Local-energy lower bounds in the triplet M = 0⁺ sector of charges −1, −1, +3/2 with masses 1, 1, 8 in a plane

Particles 1, 2 and 3 have charges −1, −1, +3/2 and masses 1, 1, 8, and move in a continuous plane, with 1/r potentials. The first two are identical, with spin ½. With ħ = 1,
H = p₁²/2 + p₂²/2 + p₃²/16 − 1.5/r₁ − 1.5/r₂ + 1/r₁₂,
where r₁ and r₂ are measured from particle 3 and p₃ = −p₁ − p₂.
The triplet M = 0⁺ sector has angular momentum 0, even parity under reflection and antisymmetry in the positions of 1 and 2. Its continuum starts at E∞ = −4, the 1s energy of the pair (1, 3), whose reduced mass is 8/9. Bound the bottom E₁ of its spectrum from below without knowing any higher level, with gaps relative to the binding energy B = E∞ − E₁.

Bounds and the final range are rounded outwards (lower ends down, upper ends up). Gaps come from the printed numbers.

Barta's inequality. Exchange symmetry forces a node on r₁ = r₂. Take φ = N exp(−S) with N = (r₂² − r₁²), which needn't be normalizable. Writing ψ = φf gives ⟨H⟩ = ∫ |φ|² Σᵢ|∇ᵢf|²/(2mᵢ) + ⟨Hφ/φ⟩, so E₁ is at least the infimum of the local energy Hφ/φ = V + Σᵢ(ΔᵢS − |∇ᵢS|² + 2∇ᵢS·∇ᵢN/N)/(2mᵢ), as the kinetic energy annihilates N. The poles of the potential V cancel if S's slope in each distance is exactly that pair's reduced mass times its attraction, divided by ½ (in a plane) plus the order of N's zero where that pair meets, here (8/9) × 1.5/0.5 and −0.5 × 1/1.5. That gives S₀ = (8/3)r₁ + (8/3)r₂ − (1/3)r₁₂ and, with θᵢ the angle at particle i,
Hφ/φ = −73/9 + (8/9) cos θ₁ + (8/9) cos θ₂ − (8/9) cos θ₃ + (6 + (2/3) cos θ₃)/(r₁ + r₂),
whose last term is positive and vanishes far out. The rest is least on a straight line, since a stationary triangle would need all three cosines' coefficients to share a strict sign. With particle 1, 2 or 3 in the middle it is −9, −9 or −49/9, so E₁ ≥ −9. Dropping the repulsion and p₃² gives −5, which is better. From above, 142 Hylleraas terms give E₁ ≤ −4.07712, which sets the scale B ≈ 0.07712.

Cubic corrections. Take S = S₀ + P/(ℓ² + r₁² + r₂²) with ℓ = 5, where the cubic P leaves those slopes unchanged wherever two particles meet. Hφ/φ is concave in P, so the best P solves a convex problem. Its terms were dropped one at a time, always the one least missed on a sample of triangles. The table admits them in the reverse order, and gives the best bound so far:
term added | E₁ ≥ | gap/B
(r₁³ + r₂³) | −7.22 | 41
(r₁ + r₂)(r₁r₂ − r₁₂²) | −5.85 | 23
r₁₂³ | −5.44 | 18
r₁₂² | −5.048 | 13
(r₁² + r₂²) | −5.039 | 12
[r₁r₂(r₁ + r₂ − r₁₂) + r₁₂(r₁² + r₂²)/2] | −5.008 | 12
With all the terms, ℓ = 0.2 gives −5.65, ℓ = 0.4 gives −5.54, ℓ = 0.9 gives −5.31 and ℓ = 2 gives −5.022.

Certificates. Clearing denominators turns Hφ/φ − E into a polynomial of degree 12, and its Bernstein coefficients are checked to be nonnegative on boxes of size and shape that cover all triangles, however large. With P's coefficients rounded, which can cost a little,
P = −1.7(r₁³ + r₂³) proves E₁ ≥ −7.22;
P = −1.9(r₁³ + r₂³) − 0.17(r₁ + r₂)(r₁r₂ − r₁₂²) proves E₁ ≥ −5.87;
P = 1.1r₁₂² − 2.1(r₁³ + r₂³) − 0.41r₁₂³ − 0.66(r₁ + r₂)(r₁r₂ − r₁₂²) proves E₁ ≥ −5.073. On a few triangles, the local energy of S₀ compares as follows with that for the last P, whose three parts use the unrounded slopes:
r₁, r₂, r₁₂ | Hφ/φ for S₀ | S's three slopes | V | terms linear in S | quadratic term | Hφ/φ
2, 4, 2 | −7.89 | 2.02, 0.847, 0.00711 | −0.63 | 0.38 | −2.91 | −3.16
2, 4, 4 | −6.31 | 2.13, 0.874, 0.129 | −0.88 | 0.28 | −3.21 | −3.81
2, 10, 8 | −8.44 | 2.54, 0.178, 0.175 | −0.78 | 0.67 | −3.32 | −3.43
4, 6, 8 | −5.92 | 1.81, 0.659, 0.244 | −0.50 | −0.34 | −2.56 | −3.40
8, 10, 2 | −8.63 | 1.47, 0.848, −0.0847 | 0.1625 | −0.1570 | −1.8271 | −1.8216
12, 16, 20 | −6.65 | 1.65, 0.662, 0.352 | −0.17 | −0.17 | −2.44 | −2.78

What holds the cubic bound down at ℓ = 5. The dual optimum (uncertified) is a distribution over the triangles where Hφ/φ is least, here with r₁ ≤ r₂. Each row merges nearby triangles and shows the heaviest:
weight | r₁, r₂, r₁₂
48% | infinitely large, as ≈ 0 : 1.00 : 1.00 (flat)
40% | 9.3, 33.9, 43.2 (flat)
12% | 0.05, 2.40, 2.35 (flat)
< 1% | all others

Higher degrees. Take S = S₀ + P/(ℓ² + r₁² + r₂²)ⁿ, with P of degree 2n + 1 and ℓ from a coarse scan:
n | coefficients | ℓ | E₁ ≥ | gap/B | seconds
1 | 6 | 5 | −5.008 | 12 | 0.6
2 | 23 | 5 | −4.1347 | 0.75 | 2
3 | 55 | 3 | −4.0875 | 0.13 | 20
4 | 106 | 2 | −4.08016 | 0.039 | 100
So −4.08016 ≤ E₁ ≤ −4.07712. The binding energy lies between 0.07712 and 0.08016.